Ising model on the half-garnet lattice, with J₁, J₂, J₃ and h

The infinite half-garnet lattice has sites (3,0,−2), (2,1,0), (−2,3,0), (0,2,1), (1,0,2), (0,−2,3), repeated with periods (4,4,4), (4,−4,4) and (−4,4,4), with metric R² = x² + y² + z². Each site has a spin σ = ±1, and H = Σ J σᵢσⱼ − Σ h σᵢ, counting each pair once, with couplings labelled by symmetry class.

class | R² | example | pairs per site
1 | 6 | (2,1,0) to (0,2,1) | 2
2 | 20 | (2,1,0) to (−2,3,0) | 2
3 | 22 | (−2,3,0) to (1,0,2) | 2

Bound the ground-state energy per site, E₀, for (J₁, J₂, J₃, h) = (−3, 1, 1, 1), (6, 2, 1, 2), (−6, −2, 5, 3) and (6, 3, 1, 19).

With spatial averages M = ⟨σ⟩ and C = ⟨σᵢσⱼ⟩, the energy per site is E = 2J₁C₁ + 2J₂C₂ + 2J₃C₃ − hM. An inequality that holds in every state of a small cluster can be averaged over all the cluster's symmetry images. That makes it a linear constraint on these moments in any configuration, periodic or not. Below, a, b, c, … are the values on a cluster's sites, in order, and brackets give the classes of their pairs. Each step adds a constraint that the last optimum violates, and minimizes E again. The steps were picked from a wider search, with the final certificate known.

For (−3, 1, 1, 1), E = −M − 6C₁ + 2C₂ + 2C₃. Term by term, E ≥ −11 at the moments (M, C₁, C₂, C₃) = (1, 1, −1, −1).
On the pair a (2,1,0), b (−2,3,0) [in class 2], L₁ = ⟨(1−a)(1−b)⟩ = 1 − 2M + C₂ ≥ 0. It was −2 at the last optimum; now linear programming gives E ≥ −10 at (0, 1, −1, −1).
On the triangle a (3,0,−2), b (2,1,0), c (0,2,1) [ab, bc in class 1; ac in 3], ⟨(a−b+c)²⟩ = 3 − 4C₁ + 2C₃ ≥ 1, as the sum is odd, so L₂ = 1 − 2C₁ + C₃ ≥ 0. It was −2; now E ≥ −6 at (0, 1, −1, 1).
On (2,1,0), (−2,3,0), (0,2,1) [ac, bc in 1; ab in 2], (a+b−c)² ≥ 1 gives L₃ = 1 − 2C₁ + C₂ ≥ 0. It was −2; now E ≥ −4 at (0, 0, −1, −1).
On (2,1,0), (−2,3,0), (1,0,2) [ac in 1; ab in 2; bc in 3], (a+b+c)² ≥ 1 gives L₄ = 1 + C₁ + C₂ + C₃ ≥ 0. It was −1; now E ≥ −19/5 at (1/5, 1/5, −3/5, −3/5).
On the tetrahedron a (2,1,0), b (−2,3,0), c (1,0,2), d (−1,4,2) [ac, bd in 1; ab, cd in 2; ad, bc in 3], ⟨(a+b+c+d−1)²⟩ = 5 − 8M + 4C₁ + 4C₂ + 4C₃ ≥ 1, so L₅ = 1 − 2M + C₁ + C₂ + C₃ ≥ 0. It was −2/5; now E ≥ −11/3 at (1/3, 1/3, −1/3, −1/3).
The certificate is E + 11/3 = (1/6)L₁ + (5/3)L₂ + (3/2)L₃ + (1/3)L₅, in which no term is negative. From above, a search of periodic cells suggests σ = −1 only where 3x + 4z ≡ 0, 1, 5, 10, 12, 14, 19, 23 mod 24 (36-site cell). Per cell 24 of 72, 48 of 72 and 48 of 72 pairs are antiparallel, which matches the optimum, so E₀ = −11/3.
Relative to the ordering energy (a uniformly random configuration’s energy minus this one’s), 11/3, the gap went 200%, 173%, 64%, 9.1%, 3.6%, 0, and dropping one constraint reopens it to 3.6% (L₁), 91% (L₂), 64% (L₃) or 3.6% (L₅). For general couplings the multipliers are (5h − 4J₁ − 8J₂ − 8J₃)/6 on L₁, (2J₃ + h − 2J₁ − 4J₂)/3 on L₂, (4J₂ − h)/2 on L₃ and (2J₁ + 4J₂ + 4J₃ − h)/3 on L₅. Varying J₃ alone, the proof holds for 3/4 ≤ J₃ ≤ 9/8. Below 3/4 the structure is beaten by σ = +1 everywhere, with moments (1, 1, 1, 1).

For (6, 2, 1, 2), E = −2M + 12C₁ + 4C₂ + 2C₃. With L₁ to L₅, E ≥ −14 at (0, −1, −1, 1).
On (2,1,0), (0,2,1), (1,0,2) [all pairs in class 1], (a+b+c)² ≥ 1 gives L₆ = 1 + 3C₁ ≥ 0. It was −2; now E ≥ −22/3 at (0, −1/3, −1, 1/3).
On the sites of L₃, (a+b+c)² ≥ 1 gives L₇ = 1 + 2C₁ + C₂ ≥ 0. It was −2/3; now E ≥ −6 at (0, −1/3, −1/3, −1/3).
On a (3,0,−2), b (4,2,−1), c (2,1,0), d (0,2,1), e (1,0,2) [ab, ac, bc, cd, ce, de in 1; ae, bd in 2; ad, be in 3], ⟨(a+b+c+d+e)²⟩ = 5 + 12C₁ + 4C₂ + 4C₃ ≥ 1, so L₈ = 1 + 3C₁ + C₂ + C₃ ≥ 0. It was −2/3; now E ≥ −16/3 at (1/3, −1/3, −1/3, 1/3).
On the tetrahedron a (2,1,0), b (−2,3,0), c (0,2,1), d (1,0,2) [ac, ad, bc, cd in 1; ab in 2; bd in 3], ⟨(a+b+c+d−1)²⟩ = 5 − 8M + 8C₁ + 2C₂ + 2C₃ ≥ 1, so L₉ = 2 − 4M + 4C₁ + C₂ + C₃ ≥ 0. It was −2/3; now E ≥ −5 at (1/6, −1/3, −1/3, 1/3).
On the sites of L₈, ⟨(a+b+2c+d+e−1)²⟩ = 9 − 12M + 20C₁ + 4C₂ + 4C₃ ≥ 1, so L₁₀ = 2 − 3M + 5C₁ + C₂ + C₃ ≥ 0. It was −1/6; now E ≥ −44/9 at (1/9, −1/3, −1/3, 1/3).
The certificate is E + 44/9 = (2/9)L₆ + 2L₇ + (4/3)L₈ + (2/3)L₁₀. Take σ = −1 only where 3x + 4z ≡ 0, 1, 4, 12, 15, 16, 18, 19, 21, 22 mod 24 (36-site cell). Per cell 48 of 72, 48 of 72 and 24 of 72 pairs are antiparallel, which matches the optimum, so E₀ = −44/9.
Relative to the ordering energy, 44/9, the gap went 186%, 50%, 23%, 9.1%, 2.3%, 0, and dropping one constraint reopens it to 9.1% (L₆), 23% (L₇), 18% (L₈) or 2.3% (L₁₀). The simpler choice of σ = −1 only at (1,0,−6), (0,6,−5), (6,−5,0), (−6,1,0), (2,1,0), (0,2,1), (1,8,2), (2,−1,4), (3,0,6), (0,2,9), with periods (4,4,4), (8,0,−8), (−4,12,−4) (24-site cell) has moments (1/6, −1/3, −1/3, 1/2), so the certificate's nonzero term is L₈ = 1/6, and it lies (4/3)·(1/6) = 2/9 above the lower bound.

For (−6, −2, 5, 3), E = −3M − 12C₁ − 4C₂ + 10C₃. With L₁ to L₁₀, E ≥ −31/2 at (1/2, 0, 1, −1).
On (−2,3,0), (1,0,2) [in class 3], L₁₁ = ⟨(1−a)(1−b)⟩ = 1 − 2M + C₃ ≥ 0. It was −1; now E ≥ −14 at (0, 0, 1, −1).
On the sites of L₄, (b+c−a)² ≥ 1 gives L₁₂ = 1 − C₁ − C₂ + C₃ ≥ 0. It was −1; now E ≥ −10 at (0, 0, 0, −1).
On a (2,−1,4), b (6,−3,4), c (9,0,2), d (6,3,0), e (3,0,−2), f (0,2,1) [ab in 2; bc, cd, de, ef, fa in 3], one of a = b, b ≠ c, c ≠ d, d ≠ e, e ≠ f, f ≠ a must fail. Their failure rates obey (1 − C₂)/2 + 5(1 + C₃)/2 ≥ 1, or L₁₃ = 4 − C₂ + 5C₃ ≥ 0. It was −1; now E ≥ −89/9 at (1/9, 1/9, 1/9, −7/9).
The certificate is E + 89/9 = (73/18)L₂ + (3/2)L₁₁ + (35/9)L₁₂ + (1/9)L₁₃. Take σ = −1 only where z ≡ 0, 1, 5 mod 6 (18-site cell). Per cell 16 of 36, 16 of 36 and 32 of 36 pairs are antiparallel, which matches the optimum, so E₀ = −89/9.
Relative to the ordering energy, 89/9, the gap went 57%, 42%, 1.1%, 0, and dropping one constraint reopens it to 25% (L₂), 7.9% (L₁₁), 31% (L₁₂) or 1.1% (L₁₃). As M = 1/9 + (1/18)L₂ − (1/2)L₁₁ − (1/9)L₁₂ + (1/9)L₁₃, any configuration within ε of E₀ has 1/9 − (1/3)ε ≤ M ≤ 1/9 + ε.

For (6, 3, 1, 19), E = −19M + 12C₁ + 6C₂ + 2C₃. With L₁ to L₁₃, E ≥ −11 at (1, 0, 1, 1).
On (2,1,0), (0,2,1) [in class 1], L₁₄ = ⟨(1−a)(1−b)⟩ = 1 − 2M + C₁ ≥ 0. It was −1; now E ≥ −31/3 at (1/3, −1/3, −1/3, 1).
On a (−4,−2,−3), b (−3,−4,−2), c (−5,0,−2), d (−4,2,−1), e (−2,−5,0), f (−2,3,0), g (0,2,1), k (−1,−4,2), l (1,0,2), m (0,−2,3), add these lines, whose means follow the arrows:
  −(a + b + c + d + g + k + l + m) → −8M
  ac + be + df + ek + fg + lm → 6C₁
  ad + bc + bk + dg + gm + kl → 6C₂
  −(ae + cf + em + fl) → −4C₃
Over 2¹⁰ states the least sum is −8, so L₁₅ = 4 − 4M + 3C₁ + 3C₂ − 2C₃ ≥ 0. It was −4/3; now E ≥ −10 at (2/5, −1/5, −1/5, 3/5).
On the sites of L₈, ⟨(a+b+c+d+e−2)²⟩ = 9 − 20M + 12C₁ + 4C₂ + 4C₃ ≥ 1, so L₁₆ = 2 − 5M + 3C₁ + C₂ + C₃ ≥ 0. It was −1/5; now E ≥ −125/13 at (3/13, −3/13, −7/13, 5/13).
The certificate is E + 125/13 = (17/13)L₁ + (15/13)L₉ + (7/13)L₁₅ + (25/13)L₁₆. Take σ = −1 only at (0,−2,−13), (0,2,−7), (−2,5,−4), (4,−2,−3), (−5,0,−2), (3,0,−2), (−14,1,0), (6,3,0), (0,2,1), (−1,4,2), (2,−1,4), (5,4,6), (4,2,7), (1,0,10), (0,−2,11), (1,0,18), with periods (0,8,0), (8,0,−8), (12,4,20) (48-site cell). Per cell 56 of 96, 64 of 96 and 24 of 96 pairs are antiparallel, and the moments are (1/3, −1/6, −1/3, 1/2), so −125/13 ≤ E₀ ≤ −28/3. The gap, (15/13)·(1/6) + (7/13)·(1/6) = 11/39, comes from L₉ = 1/6 and L₁₅ = 1/6. The search did not close it.
Relative to the ordering energy, 28/3, the gap went 18%, 11%, 7.1%, 3.0%, and dropping one constraint widens it to 4.0% (L₁), 11% (L₁₅) or 7.1% (L₁₆). Dropping just L₉ costs nothing. The simpler choice of σ = −1 only at (4,2,−9), (1,0,−6), (−6,1,0), (6,3,0), (14,3,0), (0,2,1), (1,0,2), (−5,0,6), (−4,2,7), with periods (4,4,4), (4,−4,4), (16,0,−16) (24-site cell) has moments (1/4, −1/6, −1/2, 1/4), so the certificate's nonzero terms are L₉ = 1/12 and L₁₅ = 1/2, and it lies (15/13)·(1/12) + (7/13)·(1/2) = 19/52 above the lower bound.

The searches whose results were kept took 1 s.